A spin-6 Bose gas with collision energies 4, 0, 4, 5, 1, 4, 7: bounds for all particle numbers

N bosons of spin f = 6 share one spatial mode, so each has 13 states. With n_F the number of pairs of total spin F = 0, 2, 4, 6, 8, 10, 12,
H = 4 n₀ + 4 n₄ + 5 n₆ + n₈ + 4 n₁₀ + 7 n₁₂.
Bound the ground-state energy E_N for every N, and the energy per pair e = lim 2E_N/N².

Bounds are rounded outwards (lower ones down, upper ones up), and the certificate's constant and x_F terms down. Gaps and percentages come from the printed numbers, and pair fractions are rounded to sum to 1.

The energy per pair is linear in the fractions x_F of pairs with each F, and any condensate bounds it from above. In one Zeeman state the x_F are squared Clebsch–Gordan coefficients, and the energies are about 7 for |6⟩, 5.565 for |5⟩, 4.215 for |4⟩, 4.797 for |3⟩, 4.704 for |2⟩, 4.093 for |1⟩ and 4.282 for |0⟩. The lowest has x = (0, 21/143, 280/2431, 420/3553, 360/2717, 16170/96577, 2376/7429). Among all superpositions of two Zeeman states, the following have the two lowest interior minima. The state √p |5⟩ + √(1 − p) |−4⟩ has at most (128/23) p² + 4.2148 (1 − p)² + 4.2165 p(1 − p), which is at most 3.418 at p = 0.379. The state √p |4⟩ + √(1 − p) |−3⟩ has at most 4.2148 p² + 4.7975 (1 − p)² + 4.8249 p(1 − p), which is at most 3.440 at p = 0.57. Varying all 13 amplitudes gives e ≤ 3.146, with x ≈ (0.0002, 0.1580, 0.0001, 0.1037, 0.3150, 0.2168, 0.2062).

For k = 1, …, 12, the rank-k multipole's square, N + 2 Σ R_k(F) n_F with the 6j symbol R_k(F) = 13{6 6 F; 6 6 k}, isn't negative. So G_k = Σ R_k(F) x_F ≥ −1/(N − 1), which tends to 0. Minimizing over the x_F under such conditions bounds e from below. Start from e ≥ 0 at x₂ = 1, and each time impose the violated one that gains most. Only the closest runners-up are named, and bounds come from the unrounded minima.
1. G₁ = (−42 x₀ − 39 x₂ − 32 x₄ − 21 x₆ − 6 x₈ + 13 x₁₀ + 36 x₁₂)/42 is −13/14 there. Imposing G₁ ≥ 0 gives e ≥ 1.857, at x₈ = 6/7 and x₁₂ = 1/7. In its place, G₅ (which was −0.11) would give 0.797, G₃ (which was −0.60) would give 0.760 and G₁₀ (which was −0.36) would give 0.741.
2. G₂ = (770 x₀ + 609 x₂ + 280 x₄ − 105 x₆ − 370 x₈ − 275 x₁₀ + 484 x₁₂)/770 is −0.322 there. Imposing G₂ ≥ 0 gives e ≥ 2.415, at x₂ = 124/825, x₈ = 136/231 and x₁₂ = 137/525. In its place, G₆ (which was −0.28) would give 2.226 and G₅ (which was −0.14) would give 2.018.
3. G₆ = (14212 x₀ − 1938 x₂ − 3800 x₄ + 5253 x₆ − 4710 x₈ + 5797 x₁₀ + 484 x₁₂)/14212 is −0.207 there. Imposing G₆ ≥ 0 gives e ≥ 2.710, at x₂ ≈ 0.206, x₈ ≈ 0.318, x₁₀ ≈ 0.314 and x₁₂ ≈ 0.162. In its place, G₅ (which was −0.097) would give 2.623.
4. G₃ = (−308 x₀ − 184 x₂ + 19 x₄ + 140 x₆ + 58 x₈ − 132 x₁₀ + 121 x₁₂)/308 is −0.134 there. Imposing G₃ ≥ 0 gives e ≥ 3.007, at x₀ ≈ 0.126, x₂ ≈ 0.026, x₈ ≈ 0.520, x₁₀ ≈ 0.104 and x₁₂ ≈ 0.224. In its place, G₁₀ (which was −0.031) would give 2.754.
5. G₅ = (−5236 x₀ − 578 x₂ + 2320 x₄ − 903 x₆ − 930 x₈ + 1749 x₁₀ + 484 x₁₂)/5236 is −0.166 there. Imposing G₅ ≥ 0 gives e ≥ 3.095, at x₂ ≈ 0.154, x₄ ≈ 0.002, x₆ ≈ 0.096, x₈ ≈ 0.330, x₁₀ ≈ 0.217 and x₁₂ ≈ 0.201. In its place, G₁₁ (which was −0.11) would give 3.071.
All 12 now hold. As Σ x_F = 1,
4 x₀ + 4 x₄ + 5 x₆ + x₈ + 4 x₁₀ + 7 x₁₂ ≥ 3.095 + 0.9352 G₁ + 1.541 G₂ + 3.826 G₆ + 4.133 G₃ + 4.119 G₅ + 4.7252 x₀,
so for every N, 3.095 N(N − 1) − 14.5542 N ≤ 2E_N ≤ 3.146 N(N − 1). This certificate is rounded.

Unrounded, the best condensate has, for k ≤ 8, G₁ ≈ 0, G₂ ≈ 0.012, G₃ ≈ 0, G₄ ≈ 0.18, G₅ ≈ 0, G₆ ≈ 0.0080, G₇ ≈ 0.13, G₈ ≈ 0.036. With its energy rounded up to 3.146, the excess of 0.051 over 3.095 comes from the certificate's terms (multiplier times value in the unrounded state), led by 3.826·0.00803 for G₆ (60%), 1.541·0.0119 for G₂ (36%) and 4.7252·0.000227 for x₀ (2%). The other 2% is rounding.

Any q of the bosons have at least the q-particle ground energy, so that energy per pair also bounds e. It can be taken for the plain H, or after subtracting the best multiples of the G_k.
q | levels | e ≥, plain | e ≥, with G_k | gap | time
2 | 7 | 0.000 | 3.095 | 4.9% | 1 ms
3 | 25 | 1.370 | 3.095 | 4.9% | 0.2 s
4 | 86 | 1.370 | 3.095 | 4.9% | 0.5 s
6 | 676 | 2.221 | 3.095 | 4.9% | 3 s
Gaps are shares of 381/91 − 3.146, the gain over the mean pair energy. So 3.095 ≤ e ≤ 3.146. With the energy capped at that upper bound, the linear program proves that the optimal condensate has x₀ ≤ 0.011 and a spin per boson, √(42 G₁), of at most 1.13.

At finite N, the bounds on E_N are:
N | ≥ (same certificate) | ≥ (linear program at this N) | ≤ (diagonalization) | ≤ (condensate)
4 | −10.6 | 4.5 | 8.3 | 18.9
5 | −5.5 | 10.2 | 20.9 | 31.5
6 | 2.7 | 20.4 | 33.4 | 47.2
8 | 28.4 | 48.8 | 68.1 | 88.1
9 | 45.9 | 67.1 | 93.2 | 113.3